One qubit and three modes with transverse and quadrature coupling

With Pauli matrices X, Y, Z and untruncated oscillators a, b and c, in units of a's quantum,
H = 0.5Z + a†a + 0.5b†b + 0.5c†c + 0.5X(a + a†) + 0.4X(b + b†) + [0.4iYc† + h.c.].
Bound the ground energy E from below, by sums of squares and by constraints on the ground state's moments.

Bounds are rounded outwards (lower ones down, upper ones up). Gaps and percentages come from the printed numbers, unless stated otherwise.

H is real and commutes with Z(−1)^(a†a + b†b + c†c). A Ritz state with up to 10 quanta gives E ≤ −0.87119392, which is S ≈ 0.371 below the uncoupled level at −0.500. Dropping the squares A†A with A = 0.5X + a, 0.5A†A with A = 0.8X + b and 0.5A†A with A = 0.8iY + c leaves −0.89 + 0.5Z, so E ≥ −1.3900, a gap of 1.4 S.

Any other squares A†A may be dropped too, if what remains acts on the qubit alone. Letting A combine a, a†, b, b†, c, c† and qubit operators of the same symmetry gives −1.0006, closing 75% of that gap. Further terms in A, the best pair first, with the runners-up in brackets:
Zc and Zc†: −0.9170, 91% closed (in their place, the pair with Zb would reach about −0.9207 and that with Za −0.9395).
Zb and Zb†: −0.8920, 96% closed (in their place, the pair with Za would reach about −0.8990).
Za and Za†: −0.8838, 98% closed.

Pruned and rounded, such a certificate is H = R + Σ Qᵢⱼvᵢ†vⱼ, with Q positive semidefinite and given by its lower triangle:
v = (X, iY, a, a†, b, b†, Zb, Zb†, Zc, Zc†),
Q = [0.578; −0.266, 0.196; 0.396, −0.079, 0.96; 0.104, −0.079, 0, 0.04; 0.233, −0.05, −0.032, 0.001, 0.441; 0.076, −0.061, −0.001, 0.032, −0.014, 0.027; −0.04, 0.051, 0.019, −0.022, 0.016, −0.018, 0.019; −0.029, 0.04, 0.022, −0.019, 0.018, −0.016, 0.014, 0.013; 0.256, −0.09, 0.028, 0.083, 0.02, 0.068, −0.013, −0.019, 0.446; −0.144, 0.09, −0.083, −0.028, −0.068, −0.02, 0.019, 0.013, 0, 0.054].
Expanding reproduces H's terms with oscillators, for example:
Xa: 0.396 + 0.104 = 0.5
Xb: 0.233 + 0.076 + 0.051 + 0.04 = 0.4
iYc: −0.256 − 0.144 = −0.4
a†a: 0.96 + 0.04 = 1
b†b: 0.441 + 0.027 + 0.019 + 0.013 = 0.5
c†c: 0.446 + 0.054 = 0.5
iYa: 0.079 − 0.079 = 0
iYb: 0.04 − 0.029 + 0.05 − 0.061 = 0
Xc: −0.09 + 0.09 = 0
ab: −0.001 + 0.001 = 0
What remains is R = −0.908, so E ≥ −0.908. This short version closes 93% of the first gap.

Allowing every A that is linear in the oscillators is the same as minimizing ⟨H⟩ over moments of degree 2 with all ⟨A†A⟩ ≥ 0, and gives −0.8838. An eigenstate also has ⟨[H, O]⟩ = 0, which that optimum violates. Of the most violated cases, these four gain most, with shares from unrounded bounds:
[H, Xb] = −0.4 − 0.5Xb + iYb − 0.8(Zbc − Zc†b) has the mean 0.043. Imposed alone, it closes 9.8% of what is left.
[H, Xa] = −0.5 − Xa + iYa − 0.8(Zac − Zc†a) has the mean 0.041. Imposed alone, it closes 6.3% of what is left.
[H, iYb] = −0.4Z + Xb − 0.5iYb − Zab − Za†b − 0.8(Zb² + Zb†b) has the mean 0.043. Imposed alone, it closes 2.3% of what is left.
[H, iYa] = −0.5Z + Xa − iYa − Za² − Za†a − 0.8(Zab + Zb†a) has the mean 0.027. Imposed alone, it closes 1.1% of what is left.
A ground state has ⟨O†[H, O]⟩ ≥ 0 as well, since O cannot lower its energy. The cases that limit the fourth moments are
O = a²: ⟨Xa†²a + 2a†²a²⟩ ≤ 0.
O = ab: ⟨0.4Xa†b†a + 0.5Xa†b†b + 1.5a†b†ab⟩ ≤ 0.
O = ac: ⟨0.4iYa†c†a + 0.5Xa†c†c + 1.5a†c†ac⟩ ≤ 0.
O = b²: ⟨0.8Xb†²b + b†²b²⟩ ≤ 0.
O = bc: ⟨0.4iYb†c†b + 0.4Xb†c†c + b†c†bc⟩ ≤ 0.
O = c²: ⟨0.8iYc†²c + c†²c²⟩ ≤ 0.

In the table O runs over the products whose commutator fits the degree, and ⟨Oᵢ†[H, Oⱼ]⟩ is a positive matrix.
constraints | moments | lower bound | gap/S | time
degree 2: squares | 31 | −0.8838 | 0.034 | 8 ms
and [H, O] | 31 | −0.8763 | 0.014 | 10 ms
and O†[H, O] | 31 | −0.8763 | 0.014 | 20 ms
degree 4: squares alone | 219 | −0.8838 | 0.034 | 0.1 s
and O†[H, O] for O = a², ab, ac, b², bc, c² | 219 | −0.87161 | 0.0011 | 80 ms
and [H, O] | 219 | −0.87137 | 4.7e-4 | 0.1 s
and O†[H, O] | 219 | −0.87119450 | 1.6e-6 | 0.3 s
Squares of degree 4 alone gain nothing, as their quartic terms cannot cancel. The solver's residuals are bounded with the ground state's ‖aᵏψ‖ ≤ 0.5ᵏ, ‖bᵏψ‖ ≤ 0.8ᵏ and ‖cᵏψ‖ ≤ 0.8ᵏ, which follow from taking those powers for O. Maximizing ⟨H⟩ under the last row's constraints gives E ≤ −0.87100 with no trial state.

With ⟨H⟩ held below the Ritz bound, the sixth row encloses these moments of the equal mixture of ground states:
moment | first row's optimum (uncertified) | proved
⟨Z⟩ | −0.589 | [−0.614, −0.612]
⟨Xa⟩ | −0.334 | [−0.3083, −0.3076]
⟨Xb⟩ | −0.443 | [−0.394, −0.392]
⟨iYc⟩ | 0.252 | [0.242, 0.244]
⟨a²⟩ | 0.167 | [0.1538, 0.1542]
⟨a†a⟩ | 0.127 | [0.1098, 0.1103]
⟨b†b⟩ | 0.246 | [0.196, 0.198]
⟨c†c⟩ | 0.099 | [0.085, 0.088]